Lehmann's bounds on three ¹A₁′ levels of two electrons on six charges 3/4 (centred pentagon, R = 2.5 bohr)

Two electrons move in the continuum around fixed point charges: X(2), X(3), X(4), X(5) and X(6) go round a regular pentagon, at a distance R from X(1) at its centre, where R = 2.5. In atomic units Ĥ = h₁ + h₂ + 1/r₁₂, with h = −∇²/2 − (3/4)/r_X(1) − (3/4)/r_X(2) − (3/4)/r_X(3) − (3/4)/r_X(4) − (3/4)/r_X(5) − (3/4)/r_X(6). Energies omit the Coulomb energy among the centres, 5·(9/16)/2.5 + 5·(9/16)/2.939 + 5·(9/16)/4.755 ≈ 2.673. The point group is D5h, with X(1) at (0, 0, 0) and X(2) at (2.50, 0, 0) and the others placed by symmetry. In the sector ¹A₁′ (totally symmetric), the levels are E₀ ≤ E₁ ≤ …, with each multiplet counted once. Enclose the lowest few together.

Energy bounds are rounded outwards (lower ones and ρ down, upper ones up), and certified gaps are rounded up. Heights above E₀ and their percentages come from the printed bounds.

The states of h below −0.54 are counted by the eigenvalues above 1 of its Birman–Schwinger kernel. Expanding that in 1224 Sturmians, with a bound on the rest, shows that eigenvalue number 24 is at most 0.958, so there are only 23: 4×a₁′ + 3×e₁′ + 3×a₂″ + 3×e₂′ + e₁″ + e₂″. Gaussian orbitals |i⟩ approximate those, and e₁″ + a₁′ + e₁′ + e₂′ more, marked °, allow for correlation. Bounds on their residuals prove h ≥ Σ eᵢ|i⟩⟨i| − 0.54(1 − P), where P projects on all 30. These are the main ones used below, with their radius about the centre of charge, their mean inverse distance from each kind of centre (which shows where they sit) and their e:

orbital | √⟨r²⟩ | ⟨1/r_X(1)⟩ | ⟨1/r_X(2)⟩ | e
1a₁′ | 1.84 | 0.84 | 0.41 | −1.7694
1e₁′ | 2.62 | 0.45 | 0.43 | −1.4043
2a₁′ | 2.98 | 0.65 | 0.38 | −1.1232
3a₁′ | 3.8 | 0.32 | 0.27 | −0.8055
4a₁′ | 5.5 | 0.32 | 0.23 | −0.6350
5a₁′° | 3.9 | 0.54 | 0.30 | −0.4561

Without repulsion a configuration has its bare energy, the sum of its e. A state with an electron outside P is only known to lie above −1.7694 − 0.54 = −2.3094, a ceiling on every bound from these orbitals. Bazley's projection restores part of the repulsion: by Cauchy–Schwarz, 1/r₁₂ is at least the operator that is (Q r₁₂ Q)⁻¹ on a set Q of configurations and 0 elsewhere, so that replacement lowers every level.

Alone in Q, a configuration is lifted by 1/⟨r₁₂⟩, which is less than its true ⟨1/r₁₂⟩, while the others stay at their bare energies. The lowest few are:

sector | configuration | bare | ⟨r₁₂⟩ | bare + 1/⟨r₁₂⟩ | ⟨1/r₁₂⟩
¹A₁′ | (1a₁′)² | −1.7694 − 1.7694 = −3.5388 | 2.369 | −3.12 | 0.553
¹A₁′ | 1a₁′ 2a₁′ | −1.7694 − 1.1232 = −2.8926 | 3.069 | −2.57 | 0.506
¹A₁′ | (1e₁′)² | −1.4043 − 1.4043 = −2.8086 | 3.306 | −2.51 | 0.445
¹A₁′ | 1a₁′ 3a₁′ | −1.7694 − 0.8055 = −2.5749 | 3.957 | −2.32 | 0.308
¹A₁′ | 1a₁′ 4a₁′ | −1.7694 − 0.6350 = −2.4044 | 5.404 | −2.22 | 0.260
¹A₁′ | (2a₁′)² | −1.1232 − 1.1232 = −2.2464 | 3.828 | −1.99 | 0.364
¹A₁′ | 1a₁′ 5a₁′° | −1.7694 − 0.4561 = −2.2255 | 3.862 | −1.97 | 0.386

That projection supplies a ρ ≤ Eₙ. Take the lowest n Ritz functions ψ of K correlated Gaussians, with upper bounds λ and residuals r = (Ĥ − λ)ψ. If their matrix of (Ĥ − x)(Ĥ − ρ) has k negative eigenvalues, then at least k levels lie between x and ρ, so Eₙ₋ₖ > x. That is Lehmann's bound. Even with half its kinetic energy, h is certified to stay above −2.2. So with T the electrons' kinetic energy and any s > 0, Ĥ + c ≥ (T + s)/2 for c = 4.4 + s/2. Dividing the product by Ĥ + c gives a weighted bound, in which (ρ + c)μ takes the place of ‖r‖² when x is near λ, for a certified μ ≥ 2⟨r|(T + s)⁻¹|r⟩. For comparison, "one by one" estimates the gap from applying that to single functions from the top down, each taking as its ρ the better of the result for the level above and Bazley's bound on it.

¹A₁′ has 5·6/2 (a₁′⊗a₁′) + 4·5/2 (e₁′⊗e₁′) + 3·4/2 (a₂″⊗a₂″) + 4·5/2 (e₂′⊗e₂′) + 2·3/2 (e₁″⊗e₁″) + 1·2/2 (e₂″⊗e₂″) = 45 configurations. With Q made from the lowest orbitals:

orbitals | size of Q | E₀ ≥ | E₁ ≥ | E₂ ≥ | E₃ ≥
1 | 1 | −3.1168 | −2.8926 | −2.8086 | −2.5749
3 | 2 | −3.1065 | −2.8926 | −2.5749 | −2.4798
4 | 4 | −3.0943 | −2.5749 | −2.5412 | −2.4264
5 | 5 | −3.0922 | −2.5749 | −2.5410 | −2.4263
9 | 7 | −3.0913 | −2.5749 | −2.5391 | −2.4138
14 | 14 | −3.0886 | −2.5314 | −2.4136 | −2.4044
23 | 30 | −3.0864 | −2.5239 | −2.4116 | −2.3099
26 | 37 | −3.0845 | −2.5222 | −2.4102 | ceiling
30 | 45 | −3.0821 | −2.5150 | −2.4091 | ceiling

Take n = 3, ρ = −2.31, s = 1 and c = 4.9. In brackets is each Ritz value's gap to its weighted lower bound, with both rounded outwards:

K | λ₀ | λ₁ | λ₂ | seconds
3 | −2.991 (1.556) | −2.423 (1.249) | −2.325 (1.004) | 0.4
6 | −3.047 (0.742) | −2.456 (0.809) | −2.358 (0.701) | 0.9
12 | −3.064 (0.048) | −2.478 (0.543) | −2.381 (0.414) | 2.0
24 | −3.068 (0.014) | −2.488 (0.094) | −2.391 (0.179) | 5.9
48 | −3.0700 (0.0024) | −2.490 (0.017) | −2.394 (0.032) | 21
96 | −3.07032 (0.00035) | −2.4910 (0.0025) | −2.3946 (0.0050) | 81

At K = 96, the certified gaps compare with the estimates from the matrix's diagonal alone:

level | ‖r‖²/(ρ − λ) | unweighted gap | μ(ρ + c)/(ρ − λ) | weighted gap | one by one
E₀ | 0.0287/0.76032 ≈ 0.038 | 0.039 | 9.89×10⁻⁵·2.59/0.76032 ≈ 0.00034 | 0.00035 | 0.00041
E₁ | 0.0284/0.1810 ≈ 0.16 | 0.20 | 0.000168·2.59/0.1810 ≈ 0.0024 | 0.0025 | 0.0046
E₂ | 0.0241/0.0846 ≈ 0.28 | 0.25 | 0.000158·2.59/0.0846 ≈ 0.0048 | 0.0050 | 0.0048

level | leading configurations (uncertified) | best enclosure | height above E₀
E₀ | (1a₁′)² 90%, 1a₁′ 2a₁′ 5% | [−3.07067, −3.07032] | —
E₁ | 1a₁′ 2a₁′ 48%, (1e₁′)² 33% | [−2.4935, −2.4910] | [0.57682, 0.57967] (±0.25%)
E₂ | (1e₁′)² 47%, 1a₁′ 2a₁′ 26% | [−2.3996, −2.3946] | [0.67072, 0.67607] (±0.40%)